Intermediate Hamiltonians for the Gaussian well

In the continuum in three dimensions, H = −∇² + V(r) (ħ = 1, mass ½), with V(r) = −10e^(−r²). Bound the lowest level E with ℓ = 0, by splitting off a solvable Coulomb Hamiltonian H₀ and projecting the rest on N functions. Errors, in brackets, are relative to the binding energy.

Bounds are rounded outwards (lower ones down, upper ones up), and the Sturmians' κ and Z in the safe direction. Errors come from the printed numbers.

Write H = H₀ + W with W > 0. By Cauchy–Schwarz, W ≥ Σ|i⟩(B⁻¹)ᵢⱼ⟨j| for any N functions, where Bᵢⱼ = ⟨i|1/W|j⟩. Bazley takes H₀'s lowest eigenstates, so the levels are bounded below by those of an N×N matrix, but capped at the first level of H₀ that is left out. Ritz's upper bound uses ⟨i|W|j⟩ in place of B⁻¹. Integrals and eigenvalues are enclosed in interval arithmetic, and errors are measured from the middle of a validated node count's interval. The tables give that matrix's lowest eigenvalue, the cap, and the resulting bounds.

For ℓ = 0, −2.543402 < E < −2.543401. The base potential −4.6/r leaves W = 4.6/r − 10e^(−r²). H₀'s levels begin −5.29, −1.3225 and −529/900, and its first two reduced radial functions are r e^(−23r/10) and (1 − 23r/20)r e^(−23r/20). In the first, ⟨1/W⟩ ≈ 0.928569, whose inverse 1.07693 replaces ⟨W⟩ ≈ 4.02514. For N = 2, with normalized functions, B ≈ [[0.928569, 0.0132904], [0.0132904, 0.624312]] and B⁻¹ ≈ [[1.07725, −0.0229327], [−0.0229327, 1.60225]].
N | matrix's lowest | cap | lower | Ritz
1 | −4.213 | −1.3225 | −4.22 (66%) | −1.26 (50%)
2 | −4.213 | −529/900 | −4.22 (66%) | −1.60 (37%)
3 | −4.213 | −0.330625 | −4.22 (66%) | −1.64 (36%)
4 | −4.213 | −0.2116 | −4.22 (66%) | −1.66 (35%)
6 | −4.213 | −529/4900 | −4.22 (66%) | −1.67 (34%)

The deeper base −22/r, tuned for N = 6, has the levels −121, −30.25 and −121/9. In its lowest state, ⟨1/W⟩ ≈ 0.00673094, whose inverse 148.568 replaces ⟨W⟩ ≈ 232.241. For N = 2, with normalized functions, B ≈ [[0.00673094, −0.00279895], [−0.00279895, 0.0300660]] and B⁻¹ ≈ [[154.551, 14.3877], [14.3877, 34.5996]].
N | matrix's lowest | cap | lower | Ritz
1 | 27.57 | −30.25 | −30.3 (1090%) | 112 (4500%)
2 | −1.548 | −121/9 | −13.5 (431%) | 0.04 (102%)
3 | −2.664 | −7.5625 | −7.57 (198%) | −2.458 (3.4%)
4 | −2.664 | −4.84 | −4.84 (90%) | −2.458 (3.4%)
6 | −2.664 | −121/49 | −2.67 (5.0%) | −2.464 (3.1%)
The cap sets the lower bound on E at N = 1, 2, 3 and 4.

Bound Coulomb states are not complete, but the Sturmians Sₙ, which are r e^(−κr) times Laguerre polynomials orthonormal in the weight 1/r, are. With a base −Z/r, they make H₀ + κ² diagonal, with entries 2κ(n + 1) − Z for n = 0, 1, …. Projecting W on Sₙ/r then proves E ≥ −κ² if that diagonal plus B⁻¹ is positive, and no omitted entry is negative. Any Z ≥ 4.3 keeps W positive, and Z is taken about as large as the omitted entries allow. The Ritz column uses its own κ, at which −κ² is its result. For N = 1, κ = 1.675 and Z = 6.6 give the entries −3.25 and 0.1, and B⁻¹ ≈ 3.25067 lifts the first to 0.00067. For N = 2, κ = 1.611 and Z = 9.6 give the entries −6.378, −3.156 and 0.066. Then B ≈ [[0.15675603, −0.0016002339], [−0.0016002339, 0.12785639]], and the sum [[0.0021551, 0.079853], [0.079853, 4.6663]] has determinant 0.0037.
N | κ | Z | lower | Sturmian Ritz | time
1 | 1.675 | 6.6 | −2.81 (10%) | −2.30 (9.6%) | 0.1 s
2 | 1.611 | 9.6 | −2.596 (2.1%) | −2.31 (9.2%) | 0.3 s
3 | 1.5978 | 12.7 | −2.5530 (0.38%) | −2.446 (3.8%) | 0.5 s
4 | 1.5963 | 15 | −2.5482 (0.19%) | −2.526 (0.68%) | 0.8 s
6 | 1.59507 | 22 | −2.54425 (0.033%) | −2.5389 (0.18%) | 1.2 s
From below, two Sturmians beat the best result with six bound states.